A renormalized lower bound for the spin-½ XY chain

Each site n ∈ ℤ has a spin Sₙ of length ½ (ħ = 1), and

H = Σₙ [−SˣₙSˣₙ₊₁ − 0.75 SʸₙSʸₙ₊₁].

Bound the ground-state energy per site, e, by consistent marginals that a matrix-product tensor compresses.

Bounds are rounded outwards (lower ones down, upper ones up). Gaps come from the printed numbers.

Take the matrix-product state with A(↑) = [[7, 3], [−3, 1]] and A(↓) = [[−7, 3], [−3, −1]]. On the entries 11, 12, 22 of a symmetric M, its transfer map M → ΣAMAᵀ is [[98, 0, 18], [0, −4, 0], [18, 0, 2]], with leading eigenvalue 50 + 6√73 ≈ 101.26. Contracting with the fixed point [[0.847, 0], [0, 0.153]] (shown rounded) on both sides gives ⟨SˣₙSˣₙ₊₁⟩ = 0.2192 and ⟨SʸₙSʸₙ₊₁⟩ = 0.0876, so e ≤ −0.2849. Bond dimension χ = 48 gives e ≤ −0.28661. The best product state found has −0.25000, which puts the correlation energy at about 0.03661. Gaps to −0.28661, in brackets below, are fractions of that.

Minimizing the energy over density matrices of a window whose left and right marginals agree gives e ≥ −0.438 on 2 sites (414%), −0.313 on 3 (72%), −0.313 on 4 (72%), −0.2961 on 5 (26%), −0.2961 on 6 (26%), −0.2911 on 7 (12%) and −0.2911 on 8 (12%), the last in 11 s.

Beyond six sites, keep only ω = (1⊗W⊗1)ρ(1⊗W⊗1)ᵀ, of side 4χ², where W sends the inner spins to the product of their matrices: ↑↑ → [[40, 24], [−24, −8]], ↑↓ → [[−58, 18], [18, −10]], ↓↑ → [[−58, −18], [−18, −10]], ↓↓ → [[40, −24], [24, −8]], and so on. If R and L multiply in one more spin's matrix on the right and on the left, the next length's ω′ ⪰ 0 has tr_right ω′ = (1⊗R)ω(1⊗R)ᵀ and tr_left ω′ = (L⊗1)ω(L⊗1)ᵀ. The state is also averaged over the rotation by π about z and the rotation by π about x, which the six-site ρ must respect. The true state meets all these conditions whatever the tensor, so each entry below is a lower bound on e. A column ends when it stalls, closes the gap or reaches a preset length.

sites | side of ρ | the tensor above | a χ = 3 tensor with energy −0.28640 | a χ = 4 tensor with energy −0.28654
8 | 256 | −0.2911 (12%), 0.08 s | −0.2911 (12%), 0.3 s | −0.2911 (12%), 2 s
12 | 4096 | −0.2894 (7.6%), 0.2 s | −0.2880 (3.8%), 0.9 s | −0.2880 (3.8%), 12 s
16 | 65536 | −0.2893 (7.3%), 0.3 s | −0.28730 (1.9%), 2 s | −0.28712 (1.4%), 23 s
24 | 2²⁴ | −0.2893 (7.3%), 0.6 s | −0.28708 (1.3%), 4 s | −0.28683 (0.60%), 39 s
32 | 2³² | not run | −0.28706 (1.2%), 6 s | not run

Compression leaves a gap of 0.00022 at best in this table, 20 times smaller than the 0.00449 of eight full sites. A random χ = 2 tensor gives −0.2909 (12%) on 12 sites. Altogether −0.28683 ≤ e ≤ −0.28661. The lower bound comes from the table's entry for 24 sites and χ = 4, and the upper from the state with χ = 48, by separate certificates that are not printed.

uncertified mean | optimum on 24 sites, χ = 4 | a trial state of large χ
SˣₙSˣₙ₊₁ | 0.2085 | 0.2098
SʸₙSʸₙ₊₁ | 0.1045 | 0.1024